A donor in a flat parabolic wire and a perpendicular magnetic field

The confinement has ω_x = 0.5, and B = 2 lies along z. In effective atomic units and without spin, H = ½(p + A)² + 0.125x² − 1/r, with A = (0, 2x). Enclose E, the lowest level with odd parity under (x, y) → (−x, −y), in the 2D continuum.

Bounds, including intermediate ones, are rounded outwards (lower ones down, upper ones up). Gaps and percentages come from the printed numbers.

Expanded, H = H₀ − 1/r with H₀ = ½p² + 2.125x² + 2x p_y. Its normal modes have Ω⁴ − 4.25Ω² = 0, or Ω = 0 and 2.062. So its spectrum in the sector starts at E₀ ≈ 1.031.

By the diamagnetic inequality, 0.4975(p + A)² − 1/r ≥ −2/0.995. The rest of H is at least 0.0183, so E ≥ −1.9918. Giving 0.027p² to the attraction puts its level n = 3/2 at −(2/9)/0.054. Then H₀ − 0.027p² has Ω⁴ − 4.0205Ω² = 0, or Ω = 0 and 2.005, so it's at least 1.0025. Together, E ≥ −3.1128. From above, the trial function r e^(−λr) with n, m = 3/2, −1 has ⟨H⟩ = 0.5λ² − (2/3)λ − 1 + 5.3125/λ², and λ = 2 gives E ≤ 0.9948.

To prove E ≥ ε, show that H − ε has no negative eigenvalue. For a share t of the kinetic energy, write H − ε = [t(p² + λ²)/2 − 1/r] + W. The bracket is diagonal in the Sturmians, which are Coulomb functions with the common exponent λ and ⟨1/r⟩ = 1. Its entries are tλn − 1, with n = radial nodes + |m| + ½, so only the first few are negative. If W ≥ 0, then W ≥ WP(PWP)⁻¹PW for any projector P (Aronszajn), and with P on a few Sturmians that leaves a finite matrix.

Now P takes all Sturmians with n ≤ N. The upper bound is Rayleigh–Ritz's in the same shells, with its own λ, and both are checked in interval arithmetic.
N | functions | λ | t | lower | upper | gap/binding | seconds, given λ
3/2 | 2 | 9 | 0.051 | −1.1 | 0.77 | 2.1 | 0.01
5/2 | 4 | 7 | 0.052 | −0.28 | 0.53 | 0.90 | 0.01
7/2 | 8 | 6 | 0.055 | −0.01 | 0.31 | 0.35 | 0.01
11/2 | 18 | 6 | 0.0501 | 0.101 | 0.174 | 0.081 | 0.02
15/2 | 32 | 6 | 0.0493 | 0.1176 | 0.139 | 0.024 | 0.02
21/2 | 60 | 6 | 0.049 | 0.1227 | 0.1280 | 0.0059 | 0.02
29/2 | 112 | 6 | 0.0488 | 0.12584 | 0.126718 | 9.7e-4 | 0.06
41/2 | 220 | 6 | 0.048 | 0.1266507 | 0.12665977 | 1.0e-5 | 0.08
57/2 | 420 | 6 | 0.048 | 0.126659259 | 0.126659278 | 2.1e-8 | 0.3
With E₀ ≈ 1.0307764064, the binding energy obeys 0.904117128 ≤ E₀ − E ≤ 0.904117148, and relative gaps use its lower end. The earlier lower bounds fall short of the best upper one by 234% (diamagnetic inequality) and 358% (shared kinetic energy). For a host like ZnO (mass 0.27, permittivity 8) the energy unit is 115 meV, so this level lies about 104 meV below E₀ at 535 T.

Keeping only the lowest angular momenta, at N = 29/2 and the same λ, with t searched afresh:
max abs(m) | its weight in ψ at N = 57/2 (uncertified) | lower | upper
1 | 0.8888 | 0.030 | 0.39
3 | 0.0983 | 0.112 | 0.174
5 | 0.0113 | 0.1206 | 0.1364
7 | 0.0014 | 0.1232 | 0.1289
9 | 2.0e-4 | 0.1248 | 0.12715

The best Ritz function's moments (uncertified), with the first trial's in brackets, are ⟨1/r⟩ ≈ 1.06 (1.33), ⟨x²⟩ ≈ 0.629 (0.625), ⟨y²⟩ ≈ 0.896 (0.625) and ⟨L_z⟩ ≈ −0.760 (−1.00).

Other levels, bounded the same way:
sector | level | lower | upper | level − E ≥ | ≤
even m | 1 | −1.81806 | −1.81804 | −1.94472 | −1.94469

The sector's lowest level of H + gx² is concave in g, and its slope is the mean ⟨x²⟩. So the chords between lower bounds at ±g and E ≤ 0.126659278 enclose that mean.
g | lower at g | lower at −g | mean ≥ | ≤
0.04 | 0.151179011 | 0.100748956 | 0.612 | 0.648
0.004 | 0.129169986 | 0.124134686 | 0.6276 | 0.6312
0.0004 | 0.126910951 | 0.126407428 | 0.62918 | 0.62963